Bounds from concavity in the Hubbard model with correlated hopping on the chain of corner-sharing tetrahedra at n = 1/2

Spin-½ electrons move on an infinite one-dimensional lattice with sites A, B and C in each cell. Each cell's bonds, with the far end's cell offset in brackets, are of three types:
  α: A–B, A–C, B–A(1), C–A(1)
  β: B–C
  γ: A–A(1)
Coordination numbers are 6 for A, and 3 for B and C.

  H = Σ_bonds [−t T_ij + κ(X_ij + X_ji)] + Σ_sites U d_i,

with T_ij = Σ_σ (c†_iσ c_jσ + h.c.), n_i = n_i↑ + n_i↓, d_i = n_i↑ n_i↓ and X_ij = Σ_σ (c†_iσ c_jσ + h.c.) n_i,−σ. Here t = 1, κ = −0.5 and U = 4. There are n = 1/2 electrons per site, or 3/2 per cell, and e is the ground-state energy per site. What do energy bounds at other values of U prove about w = ⟨∂H/∂U⟩ per site, in any ground state at U = 4?

Bounds on e and w are rounded outwards (lower ones down, upper ones up). Gaps come from the printed numbers.

Here w = (1/3)⟨d_i on A⟩ + (2/3)⟨d_i on B and C⟩, averaged over equivalent terms. The ground state at U = 4 is a trial state at any other U, so e(U) ≤ e(4) + (U − 4)w. A lower bound at a larger U therefore limits w from below, and one at a smaller U from above.

Lower bounds come from Anderson's argument. In a symmetry-averaged state equivalent terms have equal means, so one cell of H − μ Σ n_i has the same mean as any cluster operator h with the same total coefficient for each type of term. That mean is at least the lowest level of h over all particle numbers. The equivalent sites are B ~ C. The coefficients are optimized on the sites A0 B0 C0 A1, and then on A0 B0 C0 A1 B1 C1 A2 B2, in 7 s a point. Sites are named by position, so B1 is site B of cell 1. Upper bounds are from matrix-product states of bond dimension up to 56. The gap between the two is given relative to the energy that the upper bound gains over uncorrelated sites, filled at random so as to minimize just the on-site terms. These have energy 0.

At U = 4, with sites numbered from 1 as listed, the coefficients on four sites, at μ = 0.81, round to
  h = −4(T_12 + T_13 + T_24 + T_34)/4 − T_23 − T_14 − 2(X_12 + X_13 + X_42 + X_43)/4 − 2(X_21 + X_24 + X_31 + X_34)/4 − (X_23 + X_32)/2 − (X_14 + X_41)/2 + 4(d_1 + d_4)/2 + 8(d_2 + d_3)/2 − 0.81(n_1 + n_4)/2 − 1.62(n_2 + n_3)/2.
With 0, 1, 2, … electrons the lowest levels are about 0.00, −3.62, −7.990, −7.55, −7.12, −6.12, −2.52, 1.95, 7.14. The proved minimum gives e ≥ [−7.9905 + 0.81 × 1.5]/3 ≥ −2.259.

At U = 8, the coefficients on four sites, at μ = 1.13, round to
  h = −4(T_12 + T_13 + T_24 + T_34)/4 − T_23 − T_14 − 2(X_12 + X_13 + X_42 + X_43)/4 − 2(X_21 + X_24 + X_31 + X_34)/4 − (X_23 + X_32)/2 − (X_14 + X_41)/2 + 8(d_1 + d_4)/2 + 16(d_2 + d_3)/2 − 1.13(n_1 + n_4)/2 − 2.26(n_2 + n_3)/2.
The levels are about 0.00, −3.87, −7.937, −7.42, −6.92, −4.59, 0.84, 8.35, 17.22. The proved minimum gives e ≥ [−7.9369 + 1.13 × 1.5]/3 ≥ −2.081.

The table's other lower bounds, including all those on 8 sites, come from separate certificates that are not shown. Unless stated otherwise, what follows uses the better lower bound in each row.
U | lower bound, 4 sites | lower bound, 8 sites | upper bound | gap
0 | −2.523 | −2.081 | – | –
1 | −2.447 | −1.999 | – | –
2 | −2.378 | −1.924 | −1.847 | 4.2%
3 | −2.315 | −1.857 | – | –
4 | −2.259 | −1.796 | −1.727 | 4.0%
6 | −2.162 | −1.693 | – | –
8 | −2.081 | −1.611 | −1.553 | 3.7%
12 | −1.957 | −1.492 | – | –
16 | −1.867 | −1.412 | – | –

The chords from U = 4 are:
  to 0: w ≤ (−1.727 + 2.081)/4 ≤ 0.089
  to 1: w ≤ (−1.727 + 1.999)/3 ≤ 0.091
  to 2: w ≤ (−1.727 + 1.924)/2 ≤ 0.099
  to 3: w ≤ (−1.727 + 1.857) ≤ 0.130
  to 6: w ≥ (−1.693 + 1.727)/2 ≥ 0.017
  to 8: w ≥ (−1.611 + 1.727)/4 ≥ 0.029
  to 12: w ≥ (−1.492 + 1.727)/8 ≥ 0.029
  to 16: w ≥ (−1.412 + 1.727)/12 ≥ 0.026
So 0.029 ≤ w ≤ 0.089, from U = 12 and 0. The trial state has 0.054 (uncertified). With four sites the range is −0.012 to 0.199. The short chord to 6 is not the best, and over so small a step the gap 0.069 amounts to 0.035 in w.

At U = 2 the best chords go to 8 and 0: w ≥ (−1.611 + 1.847)/6 ≥ 0.039 and w ≤ (−1.847 + 2.081)/2 ≤ 0.117, against 0.067 in the trial state.
At U = 8 the best chords go to 16 and 4: w ≥ (−1.412 + 1.553)/8 ≥ 0.017 and w ≤ (−1.553 + 1.796)/4 ≤ 0.061, against 0.035 in the trial state.
These two ranges overlap, so they do not prove that w changes at all. Concavity also fills in the table: e(5) is at least the average of −1.796 and −1.693, so at least −1.745, and at most −1.727 + 1 × (0.089) ≤ −1.638.